Ising model on the hexagonal lattice of chains, with J₁, J₂, J₃, J₄ and h

The infinite hexagonal lattice of chains consists of the integer points (x, y, z), with metric R² = 3x² + 3xy + 3y² + 2z². Each site has a spin σ = ±1, and H = Σ J σᵢσⱼ − Σ h σᵢ, counting each pair once, with couplings labelled by symmetry class.

class | R² | example | pairs per site
1 | 2 | (0,0,0) to (0,0,1) | 1
2 | 3 | (0,0,0) to (1,0,0) | 3
3 | 5 | (0,0,0) to (1,0,1) | 6
4 | 8 | (0,0,0) to (0,0,2) | 1

Bound the ground-state energy per site, E₀, for (J₁, J₂, J₃, J₄, h) = (4, 3, −1, −1, 10), (5, 1, 1, −1, 20), (10, 8, 4, 2, 49), (4, 2, 1, −1, 21), (−20, 19, 3, 21, 164) and (20, 16, 7, 8, 45).

With spatial averages M = ⟨σ⟩ and C = ⟨σᵢσⱼ⟩, the energy per site is E = J₁C₁ + 3J₂C₂ + 6J₃C₃ + J₄C₄ − hM. An inequality that holds in every state of a small cluster can be averaged over all the cluster's symmetry images. That makes it a linear constraint on these moments in any configuration, periodic or not. Below, a, b, c, … are the values on a cluster's sites, in order, and brackets give the classes of their pairs. Each step adds a constraint that the last optimum violates, and minimizes E again. The steps were picked from a wider search, with the final certificate known.

For (4, 3, −1, −1, 10), E = −10M + 4C₁ + 9C₂ − 6C₃ − C₄. Term by term, E ≥ −30 at the moments (M, C₁, C₂, C₃, C₄) = (1, −1, −1, 1, 1).
On the pair a (0,0,0), b (1,0,0) [in class 2], L₁ = ⟨(1−a)(1−b)⟩ = 1 − 2M + C₂ ≥ 0. It was −2 at the last optimum; now linear programming gives E ≥ −20 at (0, −1, −1, 1, 1).
On the triangle a (0,0,0), b (0,1,0), c (1,0,1) [ab in class 2; ac, bc in 3], ⟨(a+b−c)²⟩ = 3 + 2C₂ − 4C₃ ≥ 1, as the sum is odd, so L₂ = 1 + C₂ − 2C₃ ≥ 0. It was −2; now E ≥ −14 at (0, −1, −1, 0, 1).
On (0,0,0), (1,0,0), (0,1,0) [all pairs in class 2], (a+b+c)² ≥ 1 gives L₃ = 1 + 3C₂ ≥ 0. It was −2; now E ≥ −40/3 at (1/3, −1, −1/3, 1/3, 1).
On (0,0,0), (0,0,1) [in class 1], L₄ = ⟨(1−a)(1−b)⟩ = 1 − 2M + C₁ ≥ 0. It was −2/3; now E ≥ −32/3 at (1/3, −1/3, −1/3, 1/3, 1).
The certificate is E + 32/3 = L₁ + 3L₂ + (5/3)L₃ + 4L₄ + (1 − C₄), in which no term is negative. From above, a search of periodic cells suggests σ = −1 only where 2x − 2y + 3z ≡ 0, 1 mod 6 (6-site cell). Per cell 4 of 6, 12 of 18, 12 of 36 and 0 of 6 pairs are antiparallel, which matches the optimum, so E₀ = −32/3.
Relative to the ordering energy (a uniformly random configuration’s energy minus this one’s), 32/3, the gap went 181%, 88%, 31%, 25%, 0, and dropping one constraint reopens it to 13% (L₁), 38% (L₂), 31% (L₃) or 25% (L₄). For general couplings the multipliers are (h − 2J₁)/2 on L₁, −3J₃ on L₂, (2J₁ + 6J₂ + 6J₃ − h)/6 on L₃, J₁ on L₄ and −J₄ on (1 − C₄). Varying h alone, the proof holds for 8 ≤ h ≤ 20. Below 8 the structure is beaten by σ = −1 only where y + z ≡ 0 mod 2 (2-site cell), with moments (0, −1, −1/3, 1/3, 1). Above 20 it is beaten by σ = +1 everywhere, with moments (1, 1, 1, 1, 1).

For (5, 1, 1, −1, 20), E = −20M + 5C₁ + 3C₂ + 6C₃ − C₄. With L₁ to L₄, E ≥ −19 at (1, 1, 1, −1, 1).
On (0,0,0), (1,0,1) [in class 3], L₅ = ⟨(1−a)(1−b)⟩ = 1 − 2M + C₃ ≥ 0. It was −2; now E ≥ −13 at (0, −1, −1/3, −1, 1).
On (0,0,0), (1,0,0), (0,0,1) [ac in 1; ab in 2; bc in 3], (a+b+c)² ≥ 1 gives L₆ = 1 + C₁ + C₂ + C₃ ≥ 0. It was −4/3; now E ≥ −37/3 at (1/3, −1/3, −1/3, −1/3, 1).
On the tetrahedron a (0,0,0), b (1,0,0), c (0,1,0), d (0,0,1) [ad in 1; ab, ac, bc in 2; bd, cd in 3], ⟨(a+b+c+d−1)²⟩ = 5 − 8M + 2C₁ + 6C₂ + 4C₃ ≥ 1, so L₇ = 2 − 4M + C₁ + 3C₂ + 2C₃ ≥ 0. It was −4/3; now E ≥ −11 at (1/2, 0, 0, 0, 1).
On a (0,0,0), b (1,0,0), c (0,1,0), d (0,0,1), e (1,0,1) [ad, be in 1; ab, ac, bc, de in 2; ae, bd, cd, ce in 3], ⟨(a+b+c+d+e−2)²⟩ = 9 − 20M + 4C₁ + 8C₂ + 8C₃ ≥ 1, so L₈ = 2 − 5M + C₁ + 2C₂ + 2C₃ ≥ 0. It was −1/2; now E ≥ −73/7 at (1/7, −5/7, 3/7, −5/7, 1).
On the rectangle a (0,0,0), b (1,0,0), c (0,0,1), d (1,0,1) [ac, bd in 1; ab, cd in 2; ad, bc in 3], ⟨(a+b+c+d−1)²⟩ = 5 − 8M + 4C₁ + 4C₂ + 4C₃ ≥ 1, so L₉ = 1 − 2M + C₁ + C₂ + C₃ ≥ 0. It was −2/7; now E ≥ −31/3 at (1/3, −1/3, 1/3, −1/3, 1).
The certificate is E + 31/3 = (10/3)L₄ + 3L₅ + (4/3)L₈ + (1/3)L₉ + (1 − C₄). Take σ = −1 only where 2x − 2y + 3z ≡ 0, 2 mod 6 (6-site cell). Per cell 4 of 6, 6 of 18, 24 of 36 and 0 of 6 pairs are antiparallel, which matches the optimum, so E₀ = −31/3.
Relative to the ordering energy, 31/3, the gap went 84%, 26%, 19%, 6.5%, 0.92%, 0, and dropping one constraint reopens it to 65% (L₄), 26% (L₅), 6.5% (L₈) or 0.92% (L₉). The simpler choice of σ = −1 only where z ≡ 0 mod 2 (2-site cell) has moments (0, −1, 1, −1, 1), so the certificate's nonzero term is L₈ = 1, and it lies (4/3)·1 = 4/3 above the lower bound.

For (10, 8, 4, 2, 49), E = −49M + 10C₁ + 24C₂ + 24C₃ + 2C₄. With L₁ to L₉, E ≥ −26 at (0, 0, 0, −1, −1).
On the sites of L₂, (a+b+c)² ≥ 1 gives L₁₀ = 1 + C₂ + 2C₃ ≥ 0. It was −1; now E ≥ −73/3 at (1/3, 1, −1/3, −1/3, −1).
On (0,0,0), (0,0,2) [in class 4], L₁₁ = ⟨(1−a)(1−b)⟩ = 1 − 2M + C₄ ≥ 0. It was −2/3; now E ≥ −165/7 at (1/7, −1/7, −1/7, −3/7, −5/7).
On a (0,0,0), b (1,0,0), c (0,1,0), d (0,0,1), e (1,0,1), f (0,1,1) [ad, be, cf in 1; ab, ac, bc, de, df, ef in 2; ae, af, bd, bf, cd, ce in 3], ⟨(a+b+c+d+e+f−1)²⟩ = 7 − 12M + 6C₁ + 12C₂ + 12C₃ ≥ 1, so L₁₂ = 1 − 2M + C₁ + 2C₂ + 2C₃ ≥ 0. It was −4/7; now E ≥ −23 at (1/3, 1, −1/3, −1/3, −1/3).
On (0,0,0), (0,0,1), (0,0,2) [ab, bc in 1; ac in 4], (a−b+c)² ≥ 1 gives L₁₃ = 1 − 2C₁ + C₄ ≥ 0. It was −4/3; now E ≥ −65/3 at (1/3, 1/3, −1/3, 0, −1/3).
The certificate is E + 65/3 = (23/3)L₈ + L₁₁ + (13/3)L₁₂ + L₁₃. Take σ = −1 only where 2x − 2y − z ≡ 0, 1 mod 6 (6-site cell). Per cell 2 of 6, 12 of 18, 18 of 36 and 4 of 6 pairs are antiparallel, which matches the optimum, so E₀ = −65/3.
Relative to the ordering energy, 65/3, the gap went 20%, 12%, 8.8%, 6.2%, 0, and dropping one constraint reopens it to 13% (L₈), 3.1% (L₁₁), 8.8% (L₁₂) or 6.2% (L₁₃). For general couplings the multipliers are 3J₂ − 6J₃ on L₁, (9J₃ + h − J₁ − 6J₂ − 2J₄)/3 on L₈, (J₁ − 3J₃ + 2J₄)/2 on L₁₁, (J₁ + 6J₂ + 2J₄ − h)/3 on L₁₂ and (3J₃ − J₁)/2 on L₁₃. Varying h alone, the proof holds for 26 ≤ h ≤ 62. Below 26 the structure is beaten by σ = −1 only where 3x − 3y − z ≡ 0, 1, 4, 5 mod 9 (9-site cell), with moments (1/9, 1/9, −1/3, −1/9, −7/9).

For (4, 2, 1, −1, 21), E = −21M + 4C₁ + 6C₂ + 6C₃ − C₄. With L₁ to L₁₃, E ≥ −52/5 at (3/5, 1/5, 1/5, 1/5, 1).
On the sites of L₁₂, ⟨(a+b+c+d+e+f−3)²⟩ = 15 − 36M + 6C₁ + 12C₂ + 12C₃ ≥ 1, so L₁₄ = 7 − 18M + 3C₁ + 6C₂ + 6C₃ ≥ 0. It was −4/5; now E ≥ −29/3 at (2/3, 1/3, 1/3, 1/3, 1).
The certificate is E + 29/3 = (1/2)L₁ + (5/4)L₄ + (1/2)L₅ + (11/12)L₁₄ + (1 − C₄). Take σ = −1 only where 2x − 2y + 3z ≡ 0 mod 6 (6-site cell). Per cell 2 of 6, 6 of 18, 12 of 36 and 0 of 6 pairs are antiparallel, which matches the optimum, so E₀ = −29/3.
Relative to the ordering energy, 29/3, the gap went 7.6%, 0, and dropping one constraint reopens it to 1.7% (L₁), 21% (L₄), 3.4% (L₅) or 7.6% (L₁₄). As C₁ = 1/3 − L₁ + (1/2)L₄ − L₅ + (1/6)L₁₄, any configuration within ε of E₀ has 1/3 − 2ε ≤ C₁ ≤ 1/3 + (2/5)ε.

For (−20, 19, 3, 21, 164), E = −164M − 20C₁ + 57C₂ + 18C₃ + 21C₄. With L₁ to L₁₄, E ≥ −824/9 at (5/9, 5/9, 1/9, 1/9, 1/9).
The certificate is E + 824/9 = (155/3)L₁ + (38/3)L₅ + (29/3)L₁₁ + (34/3)L₁₃ + (8/9)L₁₄. Take σ = −1 only where 3x − 3y − z ≡ 0, 1 mod 9 (9-site cell). Per cell 2 of 9, 12 of 27, 24 of 54 and 4 of 9 pairs are antiparallel, which matches the optimum, so E₀ = −824/9.
Relative to the ordering energy, 824/9, dropping one constraint reopens the gap to 21% (L₁), 9.2% (L₅), 7.0% (L₁₁), 17% (L₁₃) or 0.49% (L₁₄). The simpler choice of σ = −1 only where 2x + y + 3z ≡ 0, 3 mod 8 (8-site cell) has moments (1/2, 1/2, 0, 1/12, 0), so the certificate's nonzero term is L₅ = 1/12, and it lies (38/3)·(1/12) = 19/18 above the lower bound.

For (20, 16, 7, 8, 45), E = −45M + 20C₁ + 48C₂ + 42C₃ + 8C₄. With L₁ to L₁₄, E ≥ −31 at (0, 0, −1/3, −1/6, −1).
On a (0,0,−1), b (0,0,0), c (1,0,0), d (0,1,0), e (0,0,1) [ab, be in 1; bc, bd, cd in 2; ac, ad, ce, de in 3; ae in 4], ⟨(a+b+c+d+e)²⟩ = 5 + 4C₁ + 6C₂ + 8C₃ + 2C₄ ≥ 1, so L₁₅ = 2 + 2C₁ + 3C₂ + 4C₃ + C₄ ≥ 0. It was −2/3; now E ≥ −89/3 at (1/9, 1/9, −1/3, −1/9, −7/9).
The certificate is E + 89/3 = (8/3)L₃ + (11/2)L₁₁ + 17L₁₂ + (1/2)L₁₃ + 2L₁₅. Take σ = −1 only where 3x − 3y − z ≡ 0, 1, 4, 5 mod 9 (9-site cell). Per cell 4 of 9, 18 of 27, 30 of 54 and 8 of 9 pairs are antiparallel, which matches the optimum, so E₀ = −89/3.
Relative to the ordering energy, 89/3, the gap went 4.5%, 0, and dropping one constraint reopens it to 8.5% (L₃), 7.9% (L₁₁), 15% (L₁₂), 1.5% (L₁₃) or 4.5% (L₁₅). For general couplings the multipliers are (J₁ + 18J₂ − 33J₃ + 2J₄ − h)/18 on L₃, (2J₁ − 12J₃ + 4J₄ + h)/6 on L₁₁, (6J₃ + h − J₁ − 2J₄)/3 on L₁₂, (3J₃ − J₁)/2 on L₁₃ and (J₁ + 3J₃ + 2J₄ − h)/6 on L₁₅. Varying h alone, the proof holds for 12 ≤ h ≤ 57. Above 57 the structure is beaten by σ = −1 only where 2x − 2y − z ≡ 0, 1 mod 6 (6-site cell), with moments (1/3, 1/3, −1/3, 0, −1/3).

The searches whose results were kept took 0.8 s.